Sturmian bounds for H₇⁶⁺ as a piece of the triangular lattice

Nuclei 1–7, each of charge 1, are fixed in the xy plane at (0,0), (0,4), (1,1), (1,3), (3,1), (3,3) and (4,2), with x in units of 0.6 and y in units of 0.6√3. An electron in ℝ³, at distances r₁, …, r₇ from them, has H = −½Δ − 1/r₁ − … − 1/r₇ in atomic units. We enclose its ground energy E.

Bounds are rounded outwards (lower ones down, upper ones up), and the ratios Mv/v up for E's lower bound and down for its upper one. Gaps and percentages of −E come from the printed bounds.

The point group C₂v makes the sites within {1,2}, {3,4} and {5,6} equivalent. The table gives the distances Rᵢⱼ, the potential of the other charges Zⱼ, and ⟨H⟩ (rounded up) in each nucleus's own 1s orbital. Distances, overlaps and matrices are shown rounded, but used unrounded.
site | to 1 | to 2 | to 3 | to 4 | to 5 | to 6 | to 7 | Σ Zⱼ/Rᵢⱼ | 1s energy
1 | 0 | 4.16 | 1.2 | 3.17 | 2.08 | 3.6 | 3.17 | 2.46 | −2.76
3 | 1.2 | 3.17 | 0 | 2.08 | 1.2 | 2.4 | 2.08 | 3.36 | −3.46
5 | 2.08 | 3.6 | 1.2 | 2.4 | 0 | 2.08 | 1.2 | 3.32 | −3.43
7 | 3.17 | 3.17 | 2.08 | 2.08 | 1.2 | 1.2 | 0 | 3.26 | −3.37
Site 3 gives E ≤ −3.46, and merging all 7 units of charge gives E ≥ −24.5.

In the inner product of −½Δ + k²/2, k/rᵢ = Σₙ Pᵢₙ/n, where Pᵢₙ projects on the n² Sturmians of shell n about site i (hydrogen orbitals, all with exponent k). So H ≥ −k²/2 exactly when K = Σ ZᵢPᵢₙ/n is at most k (Birman–Schwinger). Past shell N, replacing 1/n by 1/(N+1) raises K and gives a lower bound on E, while replacing it by 0 gives an upper bound. As Σₙ Pᵢₙ = 1, either leaves a finite matrix.

For N = 1, K ≤ 3.5 + ½Σ ZᵢPᵢ₁, and that sum's nonzero eigenvalues are those of Mᵢⱼ = S(Rᵢⱼ)Zⱼ, with the overlap S(R) = (1+kR)e^(−kR). For a positive v, the top one lies between the least and greatest (Mv)ᵢ/vᵢ (Collatz–Wielandt). At k = 4.1, S(1.2) = 0.043, S(2.08) = 0.0019, S(2.4) = 0.00058 and the rest are under 0.0005. Here are M, with its columns summed over equivalent sites, and a v:
M | 1,2 | 3,4 | 5,6 | 7 | v | Mv/v
1 | 1.000 | 0.043 | 0.002 | <0.001 | 1 | 1.046
3 | 0.043 | 1.002 | 0.044 | 0.002 | 1 | 1.091
5 | 0.002 | 0.044 | 1.002 | 0.043 | 1 | 1.091
7 | <0.001 | 0.004 | 0.086 | 1 | 1 | 1.091
So K ≤ 3.5 + 1.091/2 ≤ 4.1, and E ≥ −8.405.
For the upper bound, K ≥ Σ ZᵢPᵢ₁. At k = 1.85, S(1.2) = 0.350, S(2.08) = 0.104, S(2.4) = 0.064, S(3.17) = 0.019, S(3.6) = 0.0098 and S(4.16) = 0.0040. Here are M, with its columns summed over equivalent sites, and a v:
M | 1,2 | 3,4 | 5,6 | 7 | v | Mv/v
1 | 1.004 | 0.369 | 0.113 | 0.019 | 3 | 1.884
3 | 0.369 | 1.104 | 0.414 | 0.104 | 5 | 1.946
5 | 0.113 | 0.414 | 1.104 | 0.350 | 6 | 1.854
7 | 0.039 | 0.207 | 0.699 | 1 | 6 | 1.891
So K reaches 1.854 ≥ 1.85, and E ≤ −1.71125.

More shells, with k tuned, give these bounds in interval arithmetic. Only functions invariant under C₂v are needed, as the ground state is positive.
N | functions | tail 7/(N+1) | lower | upper | gap/(−E) | time
1 | 4 | 7/2 | −8.18 | −1.75 | 156% | 30 ms
2 | 15 | 7/3 | −5.16 | −2.62 | 62% | 30 ms
3 | 37 | 7/4 | −4.42 | −3.33 | 27% | 20 ms
4 | 73 | 7/5 | −4.22 | −3.74 | 12% | 20 ms
6 | 202 | 1 | −4.132 | −4.044 | 2.1% | 50 ms
8 | 430 | 7/9 | −4.120 | −4.093 | 0.66% | 0.1 s
12 | 1295 | 7/13 | −4.1139 | −4.1072 | 0.16% | 1.5 s
14 | 1988 | 7/15 | −4.1131 | −4.1087 | 0.11% | 4.2 s
From N = 8 to 14 the gap falls like N^−3.2. The upper bound passes site 3's −3.46 by N = 4. An uncertified Ritz calculation in 337 Gaussians gives −4.1114.

A cut only misprices the weight beyond it. Here, uncertified, are the N = 14 trial state's weights ⟨Pᵢₙ⟩ in percent, the Gaussians' ⟨1/rᵢ⟩ = −∂E/∂Zᵢ, and the same derivative of the N = 2 lower bound.
site | n=1 | 2 | 3 | 4 | 5 | 6 | n>6 | ⟨1/rᵢ⟩ | at N=2
1 | 1.3 | 5.7 | 15.4 | 23.9 | 23.5 | 16.2 | 14.0 | 0.427 | 0.937
3 | 15.5 | 24.1 | 28.0 | 20.2 | 8.1 | 1.7 | 2.4 | 0.772 | 1.18
5 | 20.7 | 30.8 | 25.9 | 13.5 | 5.5 | 1.8 | 1.8 | 0.871 | 1.35
7 | 20.6 | 33.0 | 28.0 | 12.5 | 3.4 | 1.0 | 1.5 | 0.887 | 1.40
So ⟨−½Δ⟩ ≈ −4.111 + 2×0.427 + 2×0.772 + 2×0.871 + 0.887 ≈ 0.92. Cutting only some sites from 8 shells to 2 drops the lower bound from −4.120 to −4.571 for {1,2} (11% of −E), −4.275 for {3,4} (3.8%), −4.233 for {5,6} (2.8%) and −4.164 for {7} (1.1%).

Taking one nucleus away, with the others fixed, releases its repulsion less the rise in E:
removed | N | new E | repulsion lost | net energy released
1 | 9 | [−3.729, −3.717] | [2.4627, 2.4628] | [2.066, 2.084]
3 | 9 | [−3.508, −3.490] | [3.3605, 3.3606] | [2.737, 2.760]
5 | 9 | [−3.455, −3.438] | [3.3233, 3.3234] | [2.648, 2.670]
7 | 12 | [−3.4006, −3.3944] | [3.2588, 3.2589] | [2.540, 2.551]
Losing nucleus 3 provably releases most among these.